A correlation in the hard-core lattice gas on the ruby lattice with two types of bond

The infinite ruby lattice has sites A to F in each cell (x,y). With a bare letter meaning cell 0, the bonds of type 1 are the translates of A–D(−1,0), A–E(0,−1), B–D, B–F(0,−1), C–E and C–F(−1,0); those of type 2 are the translates of A–B, A–C, B–C, D–E, D–F and E–F. Each site holds n = 0 or 1 particles. The Boltzmann weight has a factor (1 − nᵢnⱼ) for each bond of type 1, (1/5)^(nᵢnⱼ) for each bond of type 2 and (3/2)^nᵢ for each site. Bound ⟨nᵢnⱼ⟩ on sites A and B, averaged over the lattice's symmetries, in any periodic Gibbs state.

Bounds are rounded outwards (lower ones down, upper ones up), and the gaps between them come from the printed numbers.

Averaging over lattice symmetries keeps a state Gibbs. In a Gibbs state any finite set of free sites has Boltzmann probabilities given its boundary (the Dobrushin–Lanford–Ruelle equations), but the boundary's distribution is unknown. So any quantity's average lies between its least and greatest conditional mean, and terms that average to zero by symmetry may be added to it first. The tables give these conditional means, with one boundary state for each distinct row of means, and in each ⟨X⟩ is the wanted average. Boundary states that break an exclusion, or leave the free sites no allowed state, cannot occur and are left out.

Let site 0 = A be free, with the boundary 1 = D(−1,0), 2 = E(0,−1), 3 = B, 4 = C. Take X = (n₀n₃ + n₀n₄)/2, Y = (n₁ + n₂)/2, V = (n₃ + n₄)/2 and W = n₀. By symmetry ⟨Y⟩ = ⟨V⟩ and ⟨W⟩ = ⟨Y⟩.
boundary | odds 0:1 | X | Y | V | W | X + (3/19)(Y − V) + (6/61)(W − Y)
0000 | 2:3 | 0 | 0 | 0 | 3/5 | 0.059
0001 | 10:3 | 3/26 | 0 | 1/2 | 3/13 | 0.059
0011 | 50:3 | 3/53 | 0 | 1 | 3/53 | −0.096
0100 | 1:0 | 0 | 1/2 | 0 | 0 | 0.030
0101 | 1:0 | 0 | 1/2 | 1/2 | 0 | −0.049
0111 | 1:0 | 0 | 1/2 | 1 | 0 | −0.128
1100 | 1:0 | 0 | 1 | 0 | 0 | 69/1159
1101 | 1:0 | 0 | 1 | 1/2 | 0 | −0.019
1111 | 1:0 | 0 | 1 | 1 | 0 | −0.098
X is least at 0000, 0100 and five other rows, so ⟨X⟩ ≥ 0. X + (3/19)(Y − V) + (6/61)(W − Y) is greatest at 1100, so ⟨X⟩ ≤ 69/1159.

Let sites 0 = D(−1,0) and 1 = A be free, with the boundary 2 = B(−1,0), 3 = E(−1,0), 4 = F(−1,0), 5 = E(0,−1), 6 = B, 7 = C. Take X = (n₀n₃ + n₁n₆)/2, Y = (n₀ + n₁)/2, V = (n₃ + n₆)/2 and W = (n₀n₄ + n₁n₇ + n₃n₄ + n₆n₇)/4. By symmetry ⟨Y⟩ = ⟨V⟩ and ⟨X⟩ = ⟨W⟩.
boundary | odds 00:01:10 | X | Y | V | W | X − (X − W) | X + (7/55)(Y − V) − (10/51)(X − W)
000000 | 2:3:3 | 0 | 3/8 | 0 | 0 | 0 | 21/440
000001 | 10:3:15 | 0 | 9/28 | 0 | 3/112 | 0.027 | 0.046
000010 | 10:3:15 | 3/56 | 9/28 | 1/2 | 0 | 0 | 0.020
000011 | 50:3:75 | 3/256 | 39/128 | 1/2 | 131/512 | 0.256 | 0.035
000100 | 2:0:3 | 0 | 3/10 | 0 | 0 | 0 | 0.038
000110 | 2:0:3 | 0 | 3/10 | 1/2 | 0 | 0 | −0.025
000111 | 2:0:3 | 0 | 3/10 | 1/2 | 1/4 | 0.250 | 0.024
001010 | 10:3:3 | 3/32 | 3/16 | 1/2 | 3/64 | 0.047 | 0.045
001100 | 10:0:3 | 0 | 3/26 | 0 | 3/52 | 0.058 | 0.026
001110 | 10:0:3 | 0 | 3/26 | 1/2 | 3/52 | 0.058 | −0.038
010010 | 10:3:3 | 3/16 | 3/16 | 1 | 0 | 0 | 0.047
010011 | 50:3:15 | 9/68 | 9/68 | 1 | 71/272 | 0.261 | 0.047
010100 | 10:0:3 | 3/26 | 3/26 | 1/2 | 0 | 0 | 0.044
010110 | 10:0:3 | 3/26 | 3/26 | 1 | 0 | 0 | −0.020
010111 | 10:0:3 | 3/26 | 3/26 | 1 | 1/4 | 0.250 | 0.029
011100 | 50:0:3 | 3/106 | 3/106 | 1/2 | 14/53 | 0.264 | 0.015
011110 | 50:0:3 | 3/106 | 3/106 | 1 | 14/53 | 0.264 | −0.049
100100 | 1:0:0 | 0 | 0 | 0 | 0 | 0 | 0
100110 | 1:0:0 | 0 | 0 | 1/2 | 0 | 0 | −0.064
100111 | 1:0:0 | 0 | 0 | 1/2 | 1/4 | 0.250 | −0.015
110110 | 1:0:0 | 0 | 0 | 1 | 0 | 0 | −0.127
110111 | 1:0:0 | 0 | 0 | 1 | 1/4 | 0.250 | −0.078
X − (X − W) is least at 000000, 000010 and eight other rows, so ⟨X⟩ ≥ 0. X + (7/55)(Y − V) − (10/51)(X − W) is greatest at 000000, so ⟨X⟩ ≤ 21/440.

Let sites 0 = A, 1 = B and 2 = C be free, with the boundary 3 = D(−1,0), 4 = E(0,−1), 5 = D, 6 = F(0,−1), 7 = E, 8 = F(−1,0). Take X = (n₀n₁ + n₀n₂ + n₁n₂)/3, Y = (n₀ + n₁ + n₂)/3, V = (n₃ + n₄ + n₅ + n₆ + n₇ + n₈)/6 and W = (n₃n₈ + n₄n₆ + n₅n₇)/3. By symmetry ⟨Y⟩ = ⟨V⟩ and ⟨X⟩ = ⟨W⟩.
boundary | X | Y | V | W | X − (3/23)(Y − V) | X − (4/47)(Y − V) + (2/47)(X − W)
000000 | 0.069 | 0.353 | 0 | 0 | 0.023 | 0.042
000001 | 3/89 | 26/89 | 1/6 | 0 | 71/4094 | 0.024
000011 | 3/89 | 26/89 | 1/3 | 0 | 0.039 | 0.039
000101 | 0 | 1/5 | 1/3 | 0 | 0.0174 | 0.011
000111 | 0 | 1/5 | 1/2 | 0 | 0.039 | 0.026
001010 | 0 | 1/5 | 1/3 | 1/3 | 0.0174 | −0.003
001011 | 0 | 1/5 | 1/2 | 1/3 | 0.039 | 0.011
001111 | 0 | 1/5 | 2/3 | 1/3 | 0.061 | 0.026
010101 | 0 | 0 | 1/2 | 1/3 | 0.065 | 0.028
010111 | 0 | 0 | 2/3 | 1/3 | 0.087 | 2/47
011001 | 0 | 0 | 1/2 | 0 | 0.065 | 2/47
011110 | 0 | 0 | 2/3 | 2/3 | 0.087 | 0.028
011111 | 0 | 0 | 5/6 | 2/3 | 0.109 | 2/47
111111 | 0 | 0 | 1 | 1 | 0.130 | 2/47
X − (3/23)(Y − V) is least at 000001, so ⟨X⟩ ≥ 71/4094. X − (4/47)(Y − V) + (2/47)(X − W) is greatest at 010111, 011001 and two other rows, so ⟨X⟩ ≤ 2/47.

Using every such identity gives a linear program for the boundary states' probabilities. Each row below adds one set of free sites, which replaces any that it contains. Gaps are relative to |⟨nᵢnⱼ⟩|, which is 0.0258 at the last row's midpoint.
region added | unknowns | ⟨nᵢnⱼ⟩ ≥ | ⟨nᵢnⱼ⟩ ≤ | gap | time
each single site | 10 | 0.000 | 0.052 | 202% | 0.01 s
A, B | 20 | 0.012 | 0.043 | 120% | 0.01 s
D(−1,0), A | 46 | 0.016 | 0.037 | 81% | 0.03 s
A, B, C | 42 | 0.019 | 0.037 | 70% | 0.02 s
E(0,−1), A, B | 80 | 0.019 | 0.030 | 43% | 0.06 s
E(0,−1), F(0,−1), A, B | 40 | 0.019 | 0.030 | 43% | 0.03 s
D(−1,0), F(−1,0), A, B, C | 72 | 0.0204 | 0.0280 | 29% | 0.04 s
D(−1,0), E(−1,0), F(−1,0), A, B, C | 76 | 0.0207 | 0.0280 | 28% | 0.04 s
B(−1,0), C(−1,0), D(−1,0), E(−1,0), F(−1,0), A, C | 212 | 0.02545 | 0.02634 | 3.4% | 0.3 s
D(0,−1), E(0,−1), F(0,−1), A(1,−1), B(1,−1), C(1,−1), A, B | 512 | 0.02553 | 0.02610 | 2.2% | 2 s

In row 8, the range is [0.0000, 0.0506] from one region and its own symmetries alone, [0.0151, 0.0443] with identities between single sites and [0.0206, 0.0281] with those between pairs. With the weight (1/5)^(nᵢnⱼ) changed to w^(nᵢnⱼ), row 8 gives [0.0078, 0.0105] at w = 1/15, [0.0138, 0.0186] at w = 1/8, [0.0313, 0.0431] at w = 1/3 and [0.0431, 0.0606] at w = 1/2.